A wire network of eight cells at flux 1/6 per square

· 1 1 1 2 2 3 3
· 4 1 5 6 · · ·
7 7 8 8 · · · ·

Equal digits mark the unit squares of one cell, and thin wires follow the cells' outlines. With f = 1/6 flux quanta per square, bound the lowest eigenvalue λ of (−i d/ds − a)², where a is the vector potential along a wire and junctions are Kirchhoff. In a superconductor, λ sets the Little–Parks shift of Tc.

Bounds are rounded outwards (lower ones down, upper ones up). Percentages come from the printed bounds.

From the picture's lower left corner, the junctions are at A(4, 3), B(6, 3), C(1, 2), D(4, 2), E(5, 2), F(6, 2), G(1, 1), H(2, 1), I(3, 1), J(4, 1), K(2, 0). A ring of length P whose flux is δ from an integer costs at least (2πδ/P)². Share out each wire's kinetic energy among rings:

cells enclosed | wires | P | flux | level | share | share×level ≥
1 | AC AD CH DI HI | 10 | 2/3 | π²/225 | 1/4 | 0.0109
3 | BF BF′ | 6 | 1/3 | π²/81 | 1/4 | 0.0304
5 | DI DJ IJ | 4 | 1/6 | π²/144 | 1/4 | 0.0171
7 | GH GK HK | 6 | 1/3 | π²/81 | 1/4 | 0.0304
2, 3 | AB AD BF′ DE EF | 10 | 2/3 | π²/225 | 1/2 | 0.0219
4, 7 | CG CH GK HK | 8 | 1/2 | π²/64 | 1/4 | 0.0385
5, 6 | DE DI EJ IJ | 6 | 1/3 | π²/81 | 1/4 | 0.0304
5, 8 | DI DJ HI HK JK | 8 | 1/2 | π²/64 | 1/4 | 0.0385
1, 2, 4, 5, 6 | AB AC BF CG EF EJ GH HI IJ | 14 | 3/2 | π²/196 | 1/2 | 0.0251
1, 4, 5, 6, 8 | AC AD CG DE EJ GH HK JK | 14 | 3/2 | π²/196 | 1/4 | 0.0125

No wire's shares may exceed 1 in all, and each wire collects share×level from every ring through it. The phase θ is for later.

wire | cells beside it | ℓ | θ = 2πf∫x dy | share used | cost per probability
AB | 2 | 2 | 0 | 1 | 0.0219 + 0.0251 = 0.0470
AC | 1 | 4 | −π/3 | 1 | 0.0109 + 0.0251 + 0.0125 = 0.0485
AD | 1, 2 | 1 | −4π/3 | 1 | 0.0109 + 0.0219 + 0.0125 = 0.0453
BF | 2, 3 | 1 | −2π | 3/4 | 0.0304 + 0.0251 = 0.0555
BF′ | 3 | 5 | −8π/3 | 3/4 | 0.0304 + 0.0219 = 0.0523
CG | 4 | 1 | −π/3 | 1 | 0.0385 + 0.0251 + 0.0125 = 0.0761
CH | 1, 4 | 2 | −2π/3 | 1/2 | 0.0109 + 0.0385 = 0.0494
DE | 2, 6 | 1 | 0 | 1 | 0.0219 + 0.0304 + 0.0125 = 0.0648
DI | 1, 5 | 2 | −π | 1 | 0.0109 + 0.0171 + 0.0304 + 0.0385 = 0.0969
DJ | 5, 6 | 1 | −4π/3 | 1/2 | 0.0171 + 0.0385 = 0.0556
EF | 2 | 1 | 0 | 1 | 0.0219 + 0.0251 = 0.0470
EJ | 6 | 2 | −5π/3 | 1 | 0.0304 + 0.0251 + 0.0125 = 0.0680
GH | 4, 7 | 1 | 0 | 1 | 0.0304 + 0.0251 + 0.0125 = 0.0680
GK | 7 | 4 | 0 | 1/2 | 0.0304 + 0.0385 = 0.0689
HI | 1, 8 | 1 | 0 | 1 | 0.0109 + 0.0385 + 0.0251 = 0.0745
HK | 7, 8 | 1 | −2π/3 | 1 | 0.0304 + 0.0385 + 0.0385 + 0.0125 = 0.1199
IJ | 5, 8 | 1 | 0 | 1 | 0.0171 + 0.0304 + 0.0251 = 0.0726
JK | 8 | 3 | −4π/3 | 1/2 | 0.0385 + 0.0125 = 0.0510

The cheapest wire bounds the whole, so λ ≥ 0.0453, set by AD. From above, London's trial state has constant modulus. If its phase winds (1, 0, 0, 0, 0, 0, 0, 0) times around the cells, its loop currents 2πj obey Kirchhoff's equations, with lengths as resistances and winding − flux as the source:

10j₁ − j₂ − 2j₄ − 2j₅ − j₈ = 1 − 2/3
−j₁ + 6j₂ − j₃ − j₆ = −1/3
−j₂ + 6j₃ = −1/3
−2j₁ + 4j₄ − j₇ = −1/6
−2j₁ + 4j₅ − j₆ − j₈ = −1/6
−j₂ − j₅ + 4j₆ = −1/6
−j₄ + 6j₇ − j₈ = −1/3
−j₁ − j₅ − j₇ + 6j₈ = −1/3

Thus j ≈ (−0.0166, −0.0843, −0.0696, −0.0704, −0.0934, −0.0861, −0.0819, −0.0875), and Σj×(right side) ≈ 0.1439. Times 4π², over the total length 34, this gives λ ≤ 0.1671. The windings (1, 0, 0, 0, 0, 0, 0, 1) give the next-lowest value, 0.1867.

Solving on each wire gives an exact count. The levels below k² number Σ⌊kℓ/π⌋ plus the negative pivots of the Hermitian matrix with diagonal Σ cot kℓ and off-diagonals −Σexp(iθ)/sin kℓ.

Here every kℓ is below π, so only the pivots count.

k | pivots, A to K | count
0.3625 | 3.89, 2.93, 3.57, 6.37, 5.15, 1.55, 3.02, 4.02, 3.81, 0.611, 0.018 | 0
0.3626 | 3.89, 2.93, 3.57, 6.37, 5.15, 1.55, 3.02, 4.01, 3.81, 0.604, −0.0050 | 1

The count gives 0.131406 ≤ λ ≤ 0.131479. The rings reach 34% of that upper bound, and London's exceeds it by 27%.

The three methods at this and other fields:

flux f | rings' bound, best shares | λ | London's bound | windings
1/16 | 0.0254 | 0.0463 to 0.0464 | 0.0517 | (0, 0, 0, 0, 0, 0, 0, 0)
1/8 | 0.0565 | 0.0930 to 0.0931 | 0.0969 | (1, 0, 0, 0, 0, 0, 0, 0)
1/6 | 0.0487 | 0.131406 to 0.131479 | 0.168 | (1, 0, 0, 0, 0, 0, 0, 0)
3/16 | 0.0577 | 0.141 to 0.142 | 0.202 | (1, 0, 0, 0, 0, 0, 0, 1)
1/4 | 0.0732 | 0.165 to 0.166 | 0.229 | (1, 1, 0, 0, 0, 0, 1, 1)
3/8 | 0.0631 | 0.124 to 0.125 | 0.182 | (2, 1, 1, 0, 0, 0, 1, 1)
1/2 | 0.0394 | 0.0732 to 0.0733 | 0.196 | (2, 1, 1, 0, 1, 0, 1, 1)